Completing the square for H₆⁵⁺ as a piece of the simple cubic lattice

Nuclei 1–6, each of charge 1, are fixed at (0,1,1), (1,0,1), (1,1,0), (1,1,1), (1,2,1) and (2,1,1), in units of 2.5. An electron in ℝ³, at distances r₁, …, r₆ from them, has H = −½Δ − 1/r₁ − … − 1/r₆ in atomic units. We bound its ground energy E from below by an inequality that holds point by point.

Bounds are rounded outwards (lower ones down, upper ones up). Gaps, and the percentages of them closed, come from the printed numbers.

For any real vector field F, ‖∇ψ + Fψ‖² ≥ 0 shows that E is at least the infimum of W = V + ½div F − ½|F|², V being H's potential. With unit vectors uᵢ pointing away from the nuclei, div uᵢ = 2/rᵢ. So F = u₁ + u₂ + u₃ + u₄ + u₅ + u₆ cancels V exactly, but reaches |F| = 6 far away and proves only E ≥ −18.

The point group C₄v makes the sites within {1,2,5,6} equivalent. The distances are
site | to 1 | to 2 | to 3 | to 4 | to 5 | to 6
1 | 0 | 3.54 | 3.54 | 2.5 | 3.54 | 5
3 | 3.54 | 3.54 | 0 | 2.5 | 3.54 | 3.54
4 | 2.5 | 2.5 | 2.5 | 0 | 2.5 | 2.5

Keep those cusps but let F = Σ fᵢuᵢ weaken with tᵢ = rᵢ/(rᵢ + 2.5). Then V + ½div F = Σ [(fᵢ − Zᵢ)/rᵢ + ½uᵢ·∇fᵢ], Zᵢ being the charges. Tuning the coefficients, and then searching among round ones nearby, gives
f₁ = 1 − 3.1t₁ − 3.3t₁² + 0.8t₁(t₂+t₅) + 0.6t₁t₃ + 1.2t₁t₄ + 0.1t₁t₆,
f₃ = 1 − 0.7t₃ − 2t₃² − 0.1t₃(t₁+t₂+t₅+t₆) + 1.2t₃t₄,
f₄ = 1 − 0.5t₄ + 0.9t₄² + 2t₄(t₁+t₂+t₅+t₆) + 1.1t₄t₃,
and the others by symmetry. Far away every t is 1, so Σ fᵢ = 4×(−1.9) + (−0.9) + 10.5 = 2 and W = −2. At some nearer points, in floating point, with W from the two rounded columns before it:
point | all tᵢ | all fᵢ | V + ½div F | ½F² | W
centroid | 0.50 0.50 0.45 0.14 0.50 0.50 | −0.74 −0.74 0.25 1.59 −0.74 −0.74 | −2.253 | 0.362 | −2.615
midway 1–4 | 0.33 0.53 0.53 0.33 0.53 0.60 | 0.14 −0.76 0.18 2.45 −0.76 −1.09 | −2.202 | 0.209 | −2.411
midway 3–4 | 0.53 0.53 0.33 0.33 0.53 0.53 | −0.77 −0.77 0.61 2.46 −0.77 −0.77 | −2.262 | 0.118 | −2.380
midway 1–2 | 0.41 0.41 0.55 0.41 0.61 0.61 | −0.14 −0.14 0.17 2.90 −1.10 −1.10 | −2.020 | 0.536 | −2.556
midway 1–3 | 0.41 0.55 0.41 0.41 0.55 0.61 | −0.15 −0.81 0.48 2.90 −0.81 −1.12 | −2.068 | 0.471 | −2.539
At a nucleus W stays finite, but can depend on the direction of approach: −2.40 ± 0.19 at 1, −2.38 ± 0.14 at 3 and −2.54 ± 0.07 at 4. The lowest value that a search finds is −2.631, at the distances 5.2, 3.7, 3.8, 2.7, 3.7, 0.23 from the nuclei. Points prove nothing between them, so interval arithmetic covers space, up to symmetry, with about 90000 boxes, and proves W ≥ −2.64 in all of them and beyond. Hence E ≥ −2.64.

W is concave in the coefficients, so tuning them is a convex problem. The proved floors below come from unrounded coefficients, tuned with a penalty on their size and a margin far away to spare boxes; the last column is the optimum without those, on sample points and uncertified. If ten million boxes give no proof, the penalty is raised, and the table counts only the last try. Gaps are measured from the top of −2.5195 ≤ E ≤ −2.5168, which 16 Sturmian shells give in 1.6 s.
terms in fᵢ | coefficients | E ≥ | gap/(−E) | boxes | time | optimum
tᵢ | 3 | −3.71 | 47% | 2000 | 0.2 s | −3.66
up to tᵢ² | 6 | −3.32 | 32% | 70000 | 0.4 s | −3.30
up to tᵢ⁴ | 12 | −2.75 | 9.3% | 20000 | 0.4 s | −2.72
up to tᵢ², tᵢtⱼ | 14 | −2.589 | 2.9% | 2000000 | 8.4 s | −2.587
up to tᵢ³, tᵢtⱼ | 17 | −2.587 | 2.8% | 4000000 | 16 s | −2.584
up to tᵢ⁴, tᵢtⱼ, tᵢ²tⱼ, tᵢtⱼ² | 36 | −2.566 | 2.0% | 1000000 | 6.6 s | −2.526

From the optimum −3.30, two more powers of tᵢ close 74% of the gap, and the products tᵢtⱼ instead close 91%. Leaving out one product and its symmetric partners lowers the optimum −2.587 to −2.618 for t₁t₄ (2.5 apart) and −2.614 for t₃t₄ (2.5 apart), but widens the fourth row's optimal gap by under a fifth for t₁t₂ (3.54 apart), t₁t₃ (3.54 apart) or t₁t₆ (5 apart).